Ground-state bootstrap of a soft mode with three components

On the whole of ℝ³, with ħ = 1, H = ½(p_x² + p_y² + p_z²) + V and
  V = 0.25(x² + y² + z²) + 0.1(x² + y² + z²)² + 2(x²y² + x²z² + y²z²) + 0.5(x² + y² + z²)³.
Bound the ground energy E₀ on both sides.

Bounds, including derived ones, are rounded outwards (lower ones down, upper ones up). Widths and growth factors come from the printed numbers, and keep two significant digits.

Expanded, V = 0.5x⁶ + 1.5x⁴y² + 1.5x⁴z² + 1.5x²y⁴ + 3x²y²z² + 1.5x²z⁴ + 0.5y⁶ + 1.5y⁴z² + 1.5y²z⁴ + 0.5z⁶ + 0.1x⁴ + 2.2x²y² + 2.2x²z² + 0.1y⁴ + 2.2y²z² + 0.1z⁴ + 0.25x² + 0.25y² + 0.25z². The ground state is invariant under z → −z, y → −y, x → −x, (y, z) → (z, y) and (x, y) → (y, x). The partial derivatives of V are
  V_x = 3x⁵ + 6x³y² + 6x³z² + 3xy⁴ + 6xy²z² + 3xz⁴ + 0.4x³ + 4.4xy² + 4.4xz² + 0.5x
  V_y = 3x⁴y + 6x²y³ + 6x²yz² + 3y⁵ + 6y³z² + 3yz⁴ + 4.4x²y + 0.4y³ + 4.4yz² + 0.5y
  V_z = 3x⁴z + 6x²y²z + 6x²z³ + 3y⁴z + 6y²z³ + 3z⁵ + 4.4x²z + 4.4y²z + 0.4z³ + 0.5z
Stationarity, ⟨[H, O]⟩ = 0, gives
  O = xp_x: ⟨p_x²⟩ = 3⟨x⁶⟩ + 6⟨x⁴y²⟩ + 6⟨x⁴z²⟩ + 3⟨x²y⁴⟩ + 6⟨x²y²z²⟩ + 3⟨x²z⁴⟩ + 0.4⟨x⁴⟩ + 4.4⟨x²y²⟩ + 4.4⟨x²z²⟩ + 0.5⟨x²⟩
So E₀ = ⟨ε⟩, with ε = 2x⁶ + 6x⁴y² + 6x⁴z² + 6x²y⁴ + 12x²y²z² + 6x²z⁴ + 2y⁶ + 6y⁴z² + 6y²z⁴ + 2z⁶ + 0.3x⁴ + 6.6x²y² + 6.6x²z² + 0.3y⁴ + 6.6y²z² + 0.3z⁴ + 0.5x² + 0.5y² + 0.5z².

Every state has ⟨O†O⟩ ≥ 0, and the ground state also has ⟨O†[H, O]⟩ ≥ 0, as O cannot lower its energy. For O = ∂_x + W, with a polynomial W, these are ⟨P⟩ ≥ 0 and ⟨N⟩ ≥ 0, where
  P = xV_x + W² − W_x, N = ½V_xx − 2WV_x + 0.5|∇W|², and likewise in the other variables.

From below:
  O = ∂_x + 1.74x + 0.462x³ + 0.886xy² + 0.886xz²: P₁ = 3.213444x⁶ + 6.818664x⁴y² + 6.818664x⁴z² + 3.784996x²y⁴ + 7.569992x²y²z² + 3.784996x²z⁴ + 2.00776x⁴ + 7.48328x²y² + 7.48328x²z² + 2.1416x² − 0.886y² − 0.886z² − 1.74
  O = ∂_y + 1.74y + 0.886x²y + 0.462y³ + 0.886yz²: P₂ = 3.784996x⁴y² + 6.818664x²y⁴ + 7.569992x²y²z² + 3.213444y⁶ + 6.818664y⁴z² + 3.784996y²z⁴ + 7.48328x²y² + 2.00776y⁴ + 7.48328y²z² − 0.886x² + 2.1416y² − 0.886z² − 1.74
  O = ∂_z + 1.74z + 0.886x²z + 0.886y²z + 0.462z³: P₃ = 3.784996x⁴z² + 7.569992x²y²z² + 6.818664x²z⁴ + 3.784996y⁴z² + 6.818664y²z⁴ + 3.213444z⁶ + 7.48328x²z² + 7.48328y²z² + 2.00776z⁴ − 0.886x² − 0.886y² + 2.1416z² − 1.74
  ε − 0.5P₁ − 0.5P₂ − 0.5P₃ = 0.393278x⁶ + 0.69817x⁴y² + 0.69817x⁴z² + 0.69817x²y⁴ + 0.645012x²y²z² + 0.69817x²z⁴ + 0.393278y⁶ + 0.69817y⁴z² + 0.69817y²z⁴ + 0.393278z⁶ − 0.70388x⁴ − 0.88328x²y² − 0.88328x²z² − 0.70388y⁴ − 0.88328y²z² − 0.70388z⁴ + 0.3152x² + 0.3152y² + 0.3152z² + 2.61
This equals 2.61 + Σ vᵀGv, where the positive pivots of G's Gaussian elimination show that it is a sum of squares:
  v = (xz², xy², x³, x), G = [0.20537, 0.107506, 0.246385, −0.22084; 0.107506, 0.20537, 0.246385, −0.22084; 0.246385, 0.246385, 0.393278, −0.35194; −0.22084, −0.22084, −0.35194, 0.3152], pivots ≈ 0.21, 0.15, 0.0052, 1.9×10⁻⁴
  v = (yz², y³, x²y, y), G = [0.20537, 0.246385, 0.1075, −0.22084; 0.246385, 0.393278, 0.2464, −0.35194; 0.1075, 0.2464, 0.2054, −0.2208; −0.22084, −0.35194, −0.2208, 0.3152], pivots ≈ 0.21, 0.098, 0.0080, 2.0×10⁻⁴
  v = (z³, y²z, x²z, z), G = [0.393278, 0.2464, 0.2464, −0.35194; 0.2464, 0.2054, 0.1075, −0.2208; 0.2464, 0.1075, 0.2054, −0.2208; −0.35194, −0.2208, −0.2208, 0.3152], pivots ≈ 0.39, 0.051, 0.0080, 2.1×10⁻⁴
Hence E₀ ≥ 2.61.

From above:
  O = ∂_x + 3.6x: N₄ = −21.6x⁶ − 43.2x⁴y² − 43.2x⁴z² − 21.6x²y⁴ − 43.2x²y²z² − 21.6x²z⁴ + 4.62x⁴ − 22.68x²y² − 22.68x²z² + 1.5y⁴ + 3y²z² + 1.5z⁴ − 3x² + 2.2y² + 2.2z² + 6.73
  O = ∂_y + 3.6y: N₅ = −21.6x⁴y² − 43.2x²y⁴ − 43.2x²y²z² − 21.6y⁶ − 43.2y⁴z² − 21.6y²z⁴ + 1.5x⁴ − 22.68x²y² + 3x²z² + 4.62y⁴ − 22.68y²z² + 1.5z⁴ + 2.2x² − 3y² + 2.2z² + 6.73
  O = ∂_z + 3.6z: N₆ = −21.6x⁴z² − 43.2x²y²z² − 43.2x²z⁴ − 21.6y⁴z² − 43.2y²z⁴ − 21.6z⁶ + 1.5x⁴ + 3x²y² − 22.68x²z² + 1.5y⁴ − 22.68y²z² + 4.62z⁴ + 2.2x² + 2.2y² − 3z² + 6.73
  −ε − 0.14N₄ − 0.14N₅ − 0.14N₆ = 1.024x⁶ + 3.072x⁴y² + 3.072x⁴z² + 3.072x²y⁴ + 6.144x²y²z² + 3.072x²z⁴ + 1.024y⁶ + 3.072y⁴z² + 3.072y²z⁴ + 1.024z⁶ − 1.3668x⁴ − 0.6696x²y² − 0.6696x²z² − 1.3668y⁴ − 0.6696y²z² − 1.3668z⁴ − 0.696x² − 0.696y² − 0.696z² − 2.8266
This equals −3.93 + Σ vᵀGv:
  v = (z², y², x², 1), G = [0.8812, 0.8784, 0.8784, −0.9675; 0.8784, 0.8812, 0.8784, −0.9675; 0.8784, 0.8784, 0.8812, −0.9675; −0.9675, −0.9675, −0.9675, 1.1034], pivots ≈ 0.88, 0.0056, 0.0042, 0.039
  v = (xz², xy², x³, x), G = [1.9824, 1.024, 0.545, −0.6066; 1.024, 1.9824, 0.545, −0.6066; 0.545, 0.545, 1.024, −1.124; −0.6066, −0.6066, −1.124, 1.239], pivots ≈ 2.0, 1.5, 0.83, 0.0052
  v = (yz², y³, x²y, y), G = [1.9824, 0.545, 1.024, −0.6066; 0.545, 1.024, 0.5448, −1.124; 1.024, 0.5448, 1.982, −0.6066; −0.6066, −1.124, −0.6066, 1.239], pivots ≈ 2.0, 0.87, 1.4, 0.0052
  v = (z³, y²z, x²z, z), G = [1.024, 0.5448, 0.5448, −1.124; 0.5448, 1.982, 1.024, −0.6066; 0.5448, 1.024, 1.982, −0.6066; −1.124, −0.6066, −0.6066, 1.239], pivots ≈ 1.0, 1.7, 1.4, 0.0052
Hence E₀ ≤ 3.93.

Give weight 1 to x, y and z and weight 3 to each momentum. Both conditions, for all O up to a total weight, and stationarity, for products of two such O, form a semidefinite program in the moments. Its least and greatest ⟨H⟩ bound E₀, and its duals are checked exactly. The width between the bounds is relative to the zero-point energy, E₀ − min V ≈ 2.67.

constraints | free moments | lower | upper | width | seconds
⟨V⟩ with position moments only | 6 | 0 | none | — | 0.04
weight 3, without ⟨O†[H, O]⟩ ≥ 0 | 6 | 2.610 | none | — | 0.08
weight 3 (23 operators) | 8 | 2.610 | 3.34 | 0.27 | 0.1
weight 4 (47 operators) | 16 | 2.647 | 2.6817 | 0.013 | 0.3
weight 5 (86 operators) | 26 | 2.6707 | 2.67257 | 7.0×10⁻⁴ | 0.5
weight 6 (150 operators) | 40 | 2.671754 | 2.671809 | 2.1×10⁻⁵ | 1
weight 7 (249 operators) | 61 | 2.67177835 | 2.67177844 | 3.4×10⁻⁸ | 2

Trial states give E₀ ≤ 2.713 (Hartree product) and E₀ ≤ 2.67177844 (24 oscillator states a variable). The bootstrap's upper bound passes the first at weight 4.

With constraints left out at weight 5, each bound's distance from the opposite end of the best interval, [2.67177835, 2.67177844], grows by the factor in brackets:

restriction | lower | upper
momenta appear in no product | 2.6662 (×5.2) | 3.14 (×590)
no O above weight 3 mixes variables | 2.654 (×16) | 3.08 (×520)
no O above weight 3 mixes three variables | 2.6707 (×1.0) | 2.6735 (×2.2)
⟨O†O⟩ only without momenta | 1.84 (×770) | 2.80 (×160)
⟨O†O⟩ only to weight 4 | 2.651 (×19) | 2.6812 (×12)

The same constraints bound other means. The further columns are uncertified.

mean of | certified at weight 5 | a loose optimum at weight 3, without ⟨O†[H, O]⟩ ≥ 0 | Hartree product state
x² | [0.20779, 0.20827] | 0.21 | 0.20
x²y² | [0.03865, 0.03888] | 0.040 | 0.041
x⁴ | [0.12097, 0.12158] | 0.14 | 0.11
p_x² | [1.2345, 1.2356] | 1.20 | 1.26

The covariance of x² and y² is in [−0.00473, −0.00429], so they are anticorrelated. The variance of x is at least 0.207, so the dipole sum rule makes its polarizability at least 4 × 0.207² ≥ 0.171. The harmonic approximation min V + ½Σω, with min V ≈ 0 and ω ≈ 0.71, 0.71, 0.71, gives 1.065, which is provably too low.